Barta bounds for the 1sσ level of OH⁸⁺ at R = 0.8

An electron in ℝ³ has H = −½Δ − 8/r_A − 1/r_B in atomic units, with A and B fixed 0.8 apart. With ξ = (r_A+r_B)/0.8 and η = (r_B−r_A)/0.8, 1sσ is f(ξ)g(η), where f has no node and g has no node. We enclose its energy E without any integral.

Bounds are rounded outwards (lower ones down, upper ones up). Gaps come from the printed bounds.

The atomic ψ = exp(−8r_A) has Hψ/ψ = −32 − 1/r_B, which has no floor. With both cusps, exp(−8r_A − r_B) has Hψ/ψ = −65/2 − 8cos θ, where AB subtends θ at the electron, so −81/2 ≤ E ≤ −49/2.

For E = −(25/8)p², 2r_Ar_B(H−E) acts on fg as the sum of
X = −(ξ²−1)∂² − 2ξ∂ + p²(ξ²−1) − 7.2ξ and Y = −(1−η²)∂² + 2η∂ + p²(1−η²) − 5.6η.
X's lowest eigenvalue α and Y's lowest β grow with p and cancel at 1sσ, so α + β ≥ 0 at some p proves E ≥ −(25/8)p². By Barta's inequality they lie within the ranges of Xf/f and Yg/g for positive trial functions.

From below, take p = 3.3, t = (ξ−1)/(ξ+1) in [0,1), and f = (ξ+1)^(0.1) e^(−3.3ξ). Then Xf/f has the term (6.6×1.1 − 7.2)ξ ≥ 0.06, and the rest is −0.76 − 0.01t, which runs from −0.760 at t = 0 to −0.770 at 1. Adding the ξ term's 0.06, α ≥ −0.71.
Put g = exp(∫v dη) with v = 2.8 + 0.4η. Then Yg/g = 10.89 − 5.6η − 10.89η² − (1−η²)(8.24 + 2.24η + 0.16η²) + 2η(2.8 + 0.4η)
= 2.65 − 2.24η − 2.01η² + 2.24η³ + 0.16η⁴,
whose turning and end values are 0.800 at η = −1, 3.094 at −0.35, 0.744 at 0.89 and 0.800 at 1. So β ≥ 0.74, α + β ≥ 0.03, and E ≥ −(25/8)(3.3)² ≥ −34.04. Here and below, coefficients are shown rounded, but each step and value uses the exact ones.

From above, take p = 3.255, and f = (ξ+1)^(0.1) e^(−3.255ξ). Then Xf/f has the term (6.51×1.1 − 7.2)ξ ≤ −0.039, and the rest is −0.751 − 0.01t, which runs from −0.7510 at t = 0 to −0.7610 at 1. Adding the ξ term's −0.039, α ≤ −0.790.
Put g = exp(∫v dη) with v = 3.15 + 0.04η. Then Yg/g = 10.5950 − 5.6η − 10.5950η² − (1−η²)(9.9625 + 0.252η + 0.0016η²) + 2η(3.15 + 0.04η)
= 0.6325 + 0.448η − 0.5541η² + 0.252η³ + 0.0016η⁴,
which runs from −0.6200 at η = −1 to 0.7800 at 1. So β ≤ 0.780, α + β ≤ −0.01, and E ≤ −(25/8)(3.255)² ≤ −33.10.

At p = 3.3, β's floor 0.74 becomes −4.80 without the coefficient 2.8 and 0.00 without the coefficient 0.4. Without (ξ+1)^(0.1), Xf/f would fall like −0.6ξ and give no bound.

Tuning p and the polynomials in the two exponents, of the listed degrees in t and η, gives these bounds on E. It starts from a fit to the finite-difference results below. The slack is how far the floors lie under α and β at the true p.
degrees | lower | upper | gap/(−E) | slack under α, β | time
0, 0 | −124 | −6 | 355% | 0.01, 6 | 5 ms
0, 1 | −40.6 | −33.1 | 23% | 0.01, 0.8 | 50 ms
1, 2 | −33.72 | −33.24 | 1.4% | 4×10⁻⁵, 0.09 | 0.1 s
1, 3 | −33.314 | −33.249 | 0.20% | 4×10⁻⁵, 0.01 | 0.1 s
2, 4 | −33.261 | −33.250 | 0.033% | <10⁻⁶, 0.002 | 0.1 s
3, 6 | −33.25189 | −33.25133 | 0.0017% | <10⁻⁶, 8×10⁻⁵ | 0.2 s
4, 8 | −33.251510 | −33.251436 | 0.00022% | <10⁻⁶, 6×10⁻⁶ | 0.3 s

Finite differences, uncertified, give E ≈ −33.2515 and α = −β ≈ −0.7804. At degree 2, the best Yg/g touches its floor at −1.00 (weight 0.06) and 0.86 (weight 0.94), the weights being the Lagrange multipliers of the search for the highest floor. As a distribution these have ⟨η⟩ = 0.75 and ⟨η²⟩ = 0.76, against the true 0.84 and 0.73.